Bound states of a waveguide dead end with one lead

· · · A · ·
· · B C D E
· F G · · ↓
· · H I · ·
J K L M · ·
· · N · · ·

A to N are unit squares. The arrow continues its row or column to infinity. With hard walls, bound the eigenvalues λₙ of −∇² below the continuum.

Bounds are rounded outwards (lower ones down, upper ones up). Gaps and binding energies come from the printed numbers.

The lead is 1 wide, so the continuum's edge is π² = 9.869604. Cutting off the lead and separating these pieces, with Neumann conditions on all sides that aren't entirely wall, can only lower any level that lies below the edge:

piece | size | hard on | levels/π²
AC | 1×2 | bottom, top | 0 + (1/2)² = 1/4; too high: 0 + 1 = 1
BGHL | 1×4 | top | 0 + (1/8)² = 1/64; 0 + (3/8)² = 9/64; 0 + (5/8)² = 25/64; 0 + (7/8)² = 49/64; too high: 1 + (1/8)² = 65/64
D | 1×1 | bottom, top | too high: 0 + 1 = 1
E | 1×1 | right, top | (1/2)² + (1/2)² = 1/2; too high: (1/2)² + (3/2)² = 5/2
F | 1×1 | left, bottom, top | too high: (1/2)² + 1 = 5/4
IM | 1×2 | right, bottom, top | (1/2)² + (1/2)² = 1/2; too high: (1/2)² + 1 = 5/4
JK | 2×1 | left, bottom, top | too high: (1/4)² + 1 = 17/16
N | 1×1 | left, right, bottom | too high: 1 + (1/2)² = 5/4

With seven values below 1, at most seven levels lie there. Hard walls around HILM (2×2, with 1/2) prove at least one.

Cut each lead off. A hard wall at the cut raises the levels. A Robin wall with the coefficient κ = √(t − ε), where t is that lead's threshold, can only lower any level that lies below the energy ε. With ε at the edge, finite elements (Lehmann–Goerisch from below, Ritz from above) bracket the count:

lead kept, in widths | Robin levels ≥ | hard levels ≤ | count | time
0 | 4.153, 7.270, 8.005, 8.463, 8.923, 10.93 | 4.154, 7.290, 8.171, 8.856, 10.85 | 4 to 5 | 0.4 s
1/2 | 4.153, 7.282, 8.135, 8.785, 9.119, 10.92 | 4.154, 7.287, 8.156, 8.841, 10.04 | 4 to 5 | 0.4 s
3/2 | 4.153, 7.284, 8.146, 8.819, 9.300, 10.86 | 4.154, 7.286, 8.149, 8.827, 9.468, 10.94 | 5 | 0.4 s

Putting ε at each level gives the lower bounds below, and trial tails that decay at the rate κ give the upper ones. Binding is the edge minus the upper bound.

n | κ | lower | upper | binding/edge | gap/binding
1 | 2.39 | 4.15328 | 4.15332 | 57.9% | 0.00070%
2 | 1.607 | 7.28428 | 7.28478 | 26.2% | 0.019%
3 | 1.312 | 8.14738 | 8.14753 | 17.4% | 0.0087%
4 | 1.022 | 8.82348 | 8.82364 | 10.6% | 0.015%
5 | 0.7082 | 9.36755 | 9.36776 | 5.08% | 0.042%

So exactly five levels lie below the edge. The maps give the trial probabilities in percent (uncertified), with the sign of ψ, or ± where both signs matter.

n = 1, with under 1% in the lead:
 ·  ·  · <1  ·  ·
 ·  · <1 <1 <1 <1
 · <1  1  ·  ·  ·
 ·  · 25 17  ·  ·
<1  2 35 19  ·  ·
 ·  ·  1  ·  ·  ·

n = 2, with under 1% in the lead:
  ·   ·   ·  +4   ·   ·
  ·   · +22 +25  +3  <1
  ·  +5 +31   ·   ·   ·
  ·   ·  +5  <1   ·   ·
 <1  <1  −3  −1   ·   ·
  ·   ·  −1   ·   ·   ·

n = 3, with under 1% in the lead:
  ·   ·   ·  +6   ·   ·
  ·   ·  +2 +28  +7  +2
  ·  −3 −14   ·   ·   ·
  ·   · −11  −4   ·   ·
 <1  +4 +15  ±1   ·   ·
  ·   ·  +3   ·   ·   ·

n = 4, with 2% in the lead:
  ·   ·   ·  −1   ·   ·
  ·   ·  +2  −5  −4  −4
  ·  +4 +13   ·   ·   ·
  ·   ·  ±3 −16   ·   ·
 +1 +10 +23  −6   ·   ·
  ·   ·  +6   ·   ·   ·

n = 5, with 33% in the lead:
  ·   ·   ·  −1   ·   ·
  ·   ·  −1  −5 +11 +42
  ·  +1  +2   ·   ·   ·
  ·   ·  +1  −1   ·   ·
 <1  <1  ±1  −1   ·   ·
  ·   ·  <1   ·   ·   ·